A band-filling lower bound for the infinite-U Hubbard model on the zigzag ladder at n = 3/4

Spin-½ electrons move on an infinite one-dimensional lattice, and the operators c are projected so that no site is doubly occupied. The bonds are of two types:
  α (first neighbours): j–(j+1)
  β (second neighbours): j–(j+2)
Each site has four bonds.

  H = −Σ_bonds t T_ij,

with T_ij = Σ_σ (c†_iσ c_jσ + h.c.) and n_i = n_i↑ + n_i↓. Here t = −1. There are n = 3/4 electrons per site, and e is the ground-state energy per site. How well does Pauli's principle for the projected operators bound e?

Bounds are rounded outwards (lower ones down, upper ones up), and a tiny safety margin can shift even round values. Gaps and percentages come from the printed numbers.

All sites are equivalent, so a ground state averaged over lattice symmetries and spin rotations has ⟨n_iσ⟩ = 3/8. The projected operators obey {c_iσ, c†_jσ} = δ_ij (1 − n_i,−σ), so a level ε of the hopping matrix holds at most 5/8 of an electron of each spin. For any μ,
  e ≥ 0.75μ + 2 avg f(ε), with f = min(0, τ) and τ = (5/8)(ε − μ),
where avg is the mean over the levels.

The band is ε = 2 cos k + 2 cos 2k. Let w sum the products of t over the walks of j steps from the origin to each site. By j:
    1: −1 on (−2), (−1), (1), (2). Σw² = 4.
    2: 4 on (0); 2 on (−3), (−1), (1), (3); 1 on (−4), (−2), (2), (4). Σw² = 36.
    3: −9 on (−2), (−1), (1), (2); −6 on (0); −4 on (−3), (3); −3 on (−5), (−4), (4), (5); −1 on (−6), (6). Σw² = 430.
    4: 36 on (0); 28 on (−1), (1); 24 on (−3), (3); 22 on (−2), (2); 17 on (−4), (4); 8 on (−5), (5); 6 on (−6), (6); 4 on (−7), (7); 1 on (−8), (8). Σw² = 5796.
    5: −110 on (−1), (1); −105 on (−2), (2); −100 on (0); −75 on (−3), (3); −60 on (−4), (4); −51 on (−5), (5); −30 on (−6), (6); −15 on (−7), (7); −10 on (−8), (8); −5 on (−9), (9); −1 on (−10), (10). Σw² = 82404.
    6: 430 on (0); 390 on (−1), (1); 345 on (−2), (2); 326 on (−3), (3); 261 on (−4), (4); 180 on (−5), (5); 136 on (−6), (6); 96 on (−7), (7); 51 on (−8), (8); 26 on (−9), (9); 15 on (−10), (10); 6 on (−11), (11); 1 on (−12), (12). Σw² = 1203246.
The moment M_j = avg ε^j is (−1)^j w at the start, and M_2j = Σw². These and longer walks give M_1 = 0, M_2 = 4, M_3 = 6, M_4 = 36, M_5 = 100, M_6 = 430, M_7 = 1470 and M_8 = 5796.

A site's |t| add up to 4, so x = ε/4 lies in [−1, 1], and any polynomial p(x) ≤ f there gives a bound. It suffices that p ≤ 0 and p ≤ τ, which exact root isolation confirms. The mean of x^j is M_j/4^j, shown rounded where it is long.
  μ = 0.4: τ = 0.625ε − 0.25, p = −1.225x² + 1.495x − 0.457, and 0.3 + 2(−0.457 − 1.225 × 0.25) gives e ≥ −1.2265.
  μ = 0: τ = 0.625ε, p = 0.859x⁴ − 1.888x² + 1.25x − 0.222, and 0 + 2(−0.222 − 1.888 × 0.25 + 0.859 × 0.140625) gives e ≥ −1.1465.
  μ = 0.1: τ = 0.625ε − 0.0625, p = −2.778x⁶ + 1.476x⁵ + 3.871x⁴ − 1.074x³ − 2.792x² + 1.437x − 0.185, and 0.075 + 2(−0.185 − 2.792 × 0.25 − 1.074 × 0.09375 + 3.871 × 0.140625 + 1.476 × 25/256 − 2.778 × 0.104980) gives e ≥ −1.0987.
For the last, with each entry rounded from its exact value:
ε | τ | f | p
−4 | −2.563 | −2.563 | −3.723
−3 | −1.938 | −1.938 | −2.000
−2 | −1.313 | −1.313 | −1.315
−1 | −0.688 | −0.688 | −0.689
0 | −0.063 | −0.063 | −0.185
1 | 0.563 | 0 | −0.001
2 | 1.188 | 0 | −0.054
3 | 1.813 | 0 | −0.050
4 | 2.438 | 0 | −0.045

Upper bounds come from trial states. Uncorrelated sites, filled at random, have energy 0. A Fermi sea with one fixed spin direction on each site (a net spin of 0.38 per site) gives e ≤ −0.7684. Matrix-product states of bond dimension 16 and 40 give e ≤ −0.7683 and −0.7684, the last with Sᶻ = 3/8 per cell. A gap is the distance from a lower bound to −0.7684, relative to the energy 0.7684 gained over the uncorrelated sites.

Higher degrees use longer walks:
highest degree allowed | μ | lower bound | gap | seconds
2 | 0.4 | −1.2265 | 60% | 0.1
4 | 0 | −1.1465 | 49% | 0.1
6 | 0.1 | −1.0987 | 43% | 0.1
8 | −0.16 | −1.0674 | 39% | 0.2
12 | −0.12 | −1.0512 | 37% | 0.3
16 | −0.13 | −1.0455 | 36% | 0.4
24 | −0.12 | −1.0388 | 35% | 0.7

Without the projection, the degree-24 bound on the free band is −1.3961, a gap of 82%. The table's last row closes 57% of that.

Anderson's bound instead spreads one cell of H − μN over equivalent terms of an operator h on the sites 0 1 2 3 4 5, numbered from 1, and takes its lowest level over all particle numbers. The best weights, at μ = 1.496, round to
  h = 0.423(T_12 + T_56)/2 + 0.379(T_23 + T_45)/2 + 0.198 T_34 + 0.384(T_13 + T_46)/2 + 0.616(T_24 + T_35)/2 − 0.37(n_1 + n_6)/2 − 0.553(n_2 + n_5)/2 − 0.573(n_3 + n_4)/2.
With 0, 1, 2, … electrons the lowest levels are about 0.00, −0.69, −1.38, −1.70, −1.946, −1.946, −1.50. The proved minimum gives e ≥ −1.9464 + 1.496 × 0.75 = −0.8244. A separate certificate, not shown, has less rounded coefficients, and its own minimum over all particle numbers gives −0.8242.
Below, n varies, and new upper bounds are from mean-field states.
n | no projection | degree 24 | cluster | upper bound
1/8 | −0.2818 | −0.2814 | −0.2813 | −0.2752
1/4 | −0.5537 | −0.5506 | −0.5626 | −0.5160
1/2 | −1.0374 | −0.9703 | −0.8779 | −0.7957
3/4 | −1.3961 | −1.0388 | −0.8242 | −0.7684
7/8 | −1.5187 | −0.8148 | −0.5001 | −0.4687
The cluster beats the degree-24 bound at n = 1/8, 1/2, 3/4 and 7/8.

Result: −0.8242 ≤ e ≤ −0.7684, a gap of 7.3%. The lower bound comes from the separate certificate for the cluster.